A strict-correlation bound on the ground state of five electrons hopping on 9 sites of a kagome lattice

A finite lattice model has five spin-½ electrons, at most two per site. Along two unit vectors at 60°, the sites are A (1,0), B (2,0), C (0,1), D (2,1), E (0,2), F (1,2), G (2,2), H (0,3), J (0,4):

   A B
  C   D
   E F G
    H
     J

The screened pair energy 200 exp(−r/5)/r is rounded to w = 164, 82, 67, 45, 37, 29, 27 at squared distances r² = 1, 3, 4, 7, 9, 12, 13. A pair on one site has w = 250. A trap 16r² around F gives the rounded site energies v = A 64, B 48, C 48, D 16, E 16, F 0, G 16, H 16, J 48. With n_i counting the particles on site i, the Hamiltonian is Ĥ = T + Σ v_i n_i + W, where W is the total repulsion and T hops with amplitude −t = −30 along the bonds AB, AC, BD, CE, DF, DG, EF, EH, FG, FH, HJ. E₀ is its lowest eigenvalue.

Bounds are rounded outwards (lower ones down, upper ones up). Gaps come from the printed numbers.

The pair energies are
    A   B   C   D   E   F   G   H   J
A 250 164 164  82  82  67  45  45  27
B     250  82 164  67  82  67  45  29
C         250  67 164  82  45  67  37
D             250  82 164 164  67  45
E                 250 164  67 164  67
F                     250 164 164  82
G                         250  82  67
H                             250 164
J                                 250

Upper bounds. Without hopping, the best configuration (list of occupied sites) is BCGHJ, with repulsion 82 + 67 + 45 + 29 + 45 + 67 + 37 + 82 + 67 + 164 = 685 and site energy 176, so E₀ ≤ 861. A trial vector from diagonalizing 3024 states of least |S_z| gives E₀ ≤ 723.19, with ⟨n⟩ = A 0.41, B 0.73, C 0.65, D 0.29, E 0.42, F 0.24, G 0.84, H 0.45, J 0.96 (rounding makes them total 4.99). Gaps are relative to the 137.81 that hopping gains.

Lower bounds. For any potential u, Ĥ = (T + Σ (v_i + u_i) n_i) + (W − Σ u_i n_i). The first part describes free fermions, and is at least the sum of its lowest filled levels, which are rounded down here. The second is classical, and is at least its minimum over the 882 configurations.
1. Take u = 0. The filled levels sum to −2·71.00 − 2·23.69 + 4.62 = −184.76. The classical minimum is 682, at ABEGJ. So E₀ ≥ 497.24 (gap 164%).
2. Take u = −v, which leaves bare hopping. The filled levels sum to −2·83.49 − 2·46.13 − 42.43 = −301.67. The classical minimum is 685 + 176 = 861, at BCGHJ. So E₀ ≥ 559.33 (gap 119%).
3. Take the mean field of the trial occupations, Σ_{j≠i} w_ij ⟨n_j⟩ + 125⟨n_i⟩, rounded and shifted: u = (69, 45, 53, 151, 132, 210, 51, 138, 0). The filled levels sum to 2·37.64 + 2·46.25 + 64.89 = 232.67. The classical minimum is 862 − 562 = 300, at ADEFJ. So E₀ ≥ 532.67 (gap 138%).
4. Maximize over u, which is Kohn–Sham theory with the strictly correlated functional, and round: u = (17, 15, 20, 90, 72, 154, 37, 102, 0). The filled levels sum to 2·10.96 + 2·32.22 + 32.68 = 119.04. The classical minimum is 737 − 226 = 511, at BCFGJ (tied with BCGHJ). So E₀ ≥ 630.04 (gap 68%).

Before u is rounded, mixtures of the free ground states and of the classical minima share one density, A 0.43, B 0.57, C 0.57, D 0.43, E 0.43, F 0.21, G 1.00, H 0.36, J 1.00 (uncertified). The determinant of the filled levels is itself a trial state, with energy at most 811.1. The gap of 93.15 has two sources: the trial vector lies 37.89 above step 4's sum of levels and 55.26 above its classical minimum. Eight of the vector's likeliest configurations are
configuration | repulsion W | Σu | W − Σu above its minimum | probability
BCGHJ | 685 | 174 | 0 | 0.146
BCEGJ | 692 | 144 | 37 | 0.107
BCFGJ | 737 | 226 | 0 | 0.071
ABEGJ | 682 | 141 | 30 | 0.068
ABGHJ | 735 | 171 | 53 | 0.038
ADEGJ | 728 | 216 | 1 | 0.036
BCDHJ | 767 | 227 | 29 | 0.025
ACGHJ | 743 | 176 | 56 | 0.022

Changing the hopping, with u optimized anew and each gap relative to that hopping's gain:
t | E₀ ≥, with u = 0 | E₀ ≥, best u | E₀ ≤ | gap
3 | 718.0 | 847.23 | 858.38 | 426%
10 | 675.9 | 795.13 | 837.89 | 185%
30 | 497.2 | 630.04 | 723.19 | 68%
100 | −197.3 | −7.67 | 108.93 | 16%
300 | −2204.0 | −1989.46 | −1856.40 | 4.9%